Band bottom of a body-centred tetragonal array of antidots with space group I4̄

A particle in the infinite continuum has H = −∇²/(4π²) + V. The cell is spanned by perpendicular vectors of lengths 1, 1 and 1.25, with the extra translation (1/2, 1/2, 1/2). With centres in fractional coordinates, V = 0.6 in balls of radius 0.17 centred at (0.2, 1/4, 0.2), (1/4, 0.7, 0.3), (1/4, 0.8, 0.8) and (0.3, 1/4, 0.7); and V = 0 elsewhere. Bound its least energy E₀.

Bounds are rounded outwards (lower ones down, upper ones up), and each term in a sum's upper bound is rounded up. Percentage widths come from the printed numbers.

The balls fill f = 8×(4π/3)×0.17³/1.25 ≈ 0.131709 of the cell. So ⟨V⟩ ≈ 0.079025, its variance is σ² ≈ 0.04117, and 0 ≤ E₀ ≤ 0.07903. Wave vectors are listed in the reciprocal basis, so exp(2πi G·r) is periodic for integers G = (h, j, l) with h + j + l even, and |G|² = h² + j² + 0.64l². The ground state is periodic, and every wave but the constant has kinetic energy t = |G|² ≥ 1.64. Temple's bound is ⟨V⟩ − σ²/(1.64 − ⟨V⟩) ≥ 0.0526. Capping all those t at 1.64 lowers H to 1.64 + V minus 1.64 times the projector on the constant. So E is a lower bound if 1.64 + V − E is positive, with harmonic mean at least 1.64. At E = 0.05943 that mean is 1/(0.131709/2.18057 + 0.868291/1.58057) ≈ 1.640005.

The Fourier coefficients are V(G) = V f F S, where F = 3(sin x − x cos x)/x³ at x = 2π|G| × radius, and S is the mean of exp(−2πi G·r) over the centres. Let w sum |V(G)|² over a set of equivalent G, so that by Parseval the w total σ². Among the first shells, it vanishes for (1, 1, 0). Off the constant, H ≥ t, so by the Schur complement any E below 1.64 with Σ w/(t − E) ≤ ⟨V⟩ − E is a lower bound. Try E = 0.07007, with F and w calculated from unrounded values:

G | count | t | x | F | S | w | w/(t − 0.07007) ≤
(1, 0, 1) | 8 | 1.64 | 1.37 | 0.825 | 0.048 − 0.147i | 0.000812 | 0.000518
(0, 0, 2) | 2 | 2.56 | 1.71 | 0.737 | −0.809 | 0.004438 | 0.001783
(2, 0, 0) | 4 | 4 | 2.14 | 0.612 | −0.905 | 0.007656 | 0.001949
(1, 1, 2) | 8 | 4.56 | 2.28 | 0.568 | 0.559i | 0.005030 | 0.001121
(2, 1, 1) | 8 | 5.64 | 2.54 | 0.488 | −0.139 + 0.133i | 0.000438 | 0.000079
(1, 2, 1) | 8 | 5.64 | 2.54 | 0.488 | 0.043 + 0.426i | 0.002186 | 0.000393
(2, 0, 2) | 8 | 6.56 | 2.74 | 0.426 | 0.732 − 0.056i | 0.004886 | 0.000753

The remaining 0.015724, or 38% of σ², has t ≥ 6.76 and adds at most 0.002351. The total, 0.008947, is under ⟨V⟩ − E ≥ 0.008955, so E₀ ≥ 0.07007, which beats 0.05943.

Now keep all waves below t = Λ, and write [g] for a function's matrix in them. Schur's bound subtracts ([V²] − [V]²)/(Λ − E) from [V]. Capping the kinetic energy at Λ replaces [V] by [1/(Λ + V − E)]⁻¹ − Λ + E, since a positive g is at least [1/g]⁻¹. Either way, E is a lower bound if t plus that matrix has no eigenvalue below E.

waves | Λ | Ritz (upper) | Schur | capped | width/(⟨V⟩ − E₀) | time
1 | 1.64 | 0.080 | 0.053 | 0.059 | 315% | 2 ms
15 | 4 | 0.0769 | 0.0681 | 0.0690 | 119% | 3 ms
59 | 8 | 0.0730 | 0.0712 | 0.0712 | 27% | 9 ms
161 | 16 | 0.07250 | 0.07191 | 0.07193 | 8.6% | 65 ms
395 | 29 | 0.07244 | 0.07217 | 0.07217 | 4.1% | 0.6 s
1001 | 52.8 | 0.072368 | 0.072266 | 0.072267 | 1.5% | 12 s

So 0.072267 ≤ E₀ ≤ 0.072368. The table's percentages take ⟨V⟩ − E₀ as 0.006657. From 161 waves on, the width falls about as Λ^−1.4. The Ritz state has kinetic energy 0.0062, and 11% of its weight in the balls, which fill 13%.

Second-order perturbation theory has Σw/t ≈ 0.000495 + 0.001734 + 0.001914 + 0.001103 + 0.000078 + 0.000388 + 0.000745, plus at most 0.002327. Its energy, in [0.07024, 0.07257], isn't placed on either side of E₀ by these bounds.

At other strengths:

V scaled by | ⟨V⟩ | capped, one wave | E₀ from 395 waves
−1 | −0.07903 | −0.11246 | [−0.08705, −0.08671]
0.25 | 0.01976 | 0.01828 | [0.019302, 0.019321]
1 | 0.07903 | 0.05943 | [0.07217, 0.07244]
4 | 0.31610 | 0.13267 | [0.2273, 0.2305]